Ranking 4 shapes of H₆⁵⁺

Shape I: Sites 1–6 are fixed in the xy plane at (0,2), (1,1), (2,0), (4,0), (5,1) and (6,2), with x in units of 0.35 and y in units of 0.35√3.
Shape II: Sites 1–6 are fixed in the xy plane at (0,1), (1,0), (2,1), (4,1), (6,1) and (8,1), with x in units of 0.35 and y in units of 0.35√3.
Shape III: Sites 1–6 are fixed in the xy plane at (0,1), (1,0), (1,2), (3,2), (5,2) and (6,1), with x in units of 0.35 and y in units of 0.35√3.
Shape IV: Sites 1–6 are fixed in the xy plane at (0,2), (1,1), (2,0), (4,0), (5,1) and (7,1), with x in units of 0.35 and y in units of 0.35√3.
Each site holds a proton. An electron in ℝ³ has H = −½Δ − Σ Zᵢ/rᵢ in atomic units, Zᵢ being the 6 charges and rᵢ its distances to them. How do I, II, III and IV rank by the ground energy E, and by E + U with the nuclear repulsion U?

Bounds are rounded outwards (lower ones down, upper ones up). Differences and the percentage come from the printed bounds.

First, each one's point group, its repulsion, and the upper bound from an atomic orbital exp(−Zᵢrᵢ) on the best site:
I (C₂v): U = 5/0.7 + 2/√1.47 + 3/1.4 + 4/√3.43 + 1/2.1 is in [13.571273, 13.571274]. Site 2 feels the potential 2/0.7 + 1/1.21 + 1/1.4 + 1/1.85 ≈ 4.94, and gives E ≤ −3.93.
II (Cs): U = 6/0.7 + 1/√1.47 + 3/1.4 + 1/√3.43 + 2/2.1 + 1/√6.37 + 1/2.8 is in [13.784759, 13.784760]. Site 3 feels the potential 3/0.7 + 1/1.4 + 1/2.1 ≈ 5.48, and gives E ≤ −4.05.
III (Cs): U = 5/0.7 + 3/√1.47 + 2/1.4 + 4/√3.43 + 1/2.1 is in [13.681774, 13.681775]. Site 4 feels the potential 2/0.7 + 2/1.21 + 1/1.4 ≈ 5.22, and gives E ≤ −4.09.
IV (Cs): U = 5/0.7 + 3/√1.47 + 2/1.4 + 3/√3.43 + 1/2.1 + 1/√6.37 is in [13.538039, 13.538040]. Site 4 feels the potential 2/0.7 + 2/1.21 + 1/1.85 ≈ 5.05, and gives E ≤ −3.98.

By Lieb's monotonicity theorem, E can't fall if none of the 15 distances shrinks. No matching of equal nuclei does that for any two of I, II, III and IV.

Write E = −k²/2. Relative to −½Δ + k²/2, each k/rᵢ has the eigenvalue 1/n on the nth shell of Sturmians (hydrogen orbitals with exponent k) about its site. Raising these to 1/(N+1) past shell N can only strengthen the attraction, and dropping them only weaken it, so finite matrices enclose E (Birman–Schwinger). The table has these enclosures, and how many of the 6 pairs they order.
N | I | II | III | IV | by E | by E+U | time
2 | [−5.61, −4.08] | [−5.73, −4.03] | [−5.61, −4.09] | [−5.61, −4.05] | 0 | 0 | 0.1 s
4 | [−5.28, −5.12] | [−5.29, −5.00] | [−5.28, −5.13] | [−5.27, −5.09] | 0 | 2 | 0.2 s
6 | [−5.257, −5.223] | [−5.238, −5.177] | [−5.253, −5.220] | [−5.243, −5.206] | 0 | 5 | 0.4 s
8 | [−5.252, −5.238] | [−5.229, −5.208] | [−5.248, −5.235] | [−5.237, −5.223] | 3 | 6 | 1.3 s
10 | [−5.2494, −5.2431] | [−5.2259, −5.2166] | [−5.2458, −5.2395] | [−5.2348, −5.2281] | 5 | 6 | 4.7 s

N = 10 leaves open I/III in E. The ground state is invariant under its point group, and the same shells give a floor ρ under the second invariant level. So an invariant Gaussian trial function with variance σ² has Temple's E ≥ ⟨H⟩ − σ²/(ρ − ⟨H⟩).
I: 246 functions (26 s) give E ≤ ⟨H⟩ ≤ −5.2471415 and σ² ≤ 8.26×10⁻⁵; with ρ = −3.4, E(I) ≥ −5.2471415 − 8.26×10⁻⁵/1.8471415 ≥ −5.247187.
III: 492 functions (48 s) give E ≤ ⟨H⟩ ≤ −5.2435191 and σ² ≤ 8.85×10⁻⁵; with ρ = −4.04, E(III) ≥ −5.2435191 − 8.85×10⁻⁵/1.2035191 ≥ −5.243593.

With the best bounds above, the differences in E are III − I in [0.00354, 0.00367], IV − III in [0.0087, 0.0155] and II − IV in [0.002, 0.019]. So I < III < IV < II. The widest enclosure is 44% of the least difference between I and II, 0.0212415. Despite a smaller U, I binds the electron better than II, I binds the electron better than III and III binds the electron better than II, among others. The single orbitals wrongly put II below I, III below I, IV below I and II below IV. The differences in E + U are I − IV in [0.0141, 0.0209], III − I in [0.11404, 0.11417] and II − III in [0.1206, 0.1300]. So IV < I < III < II.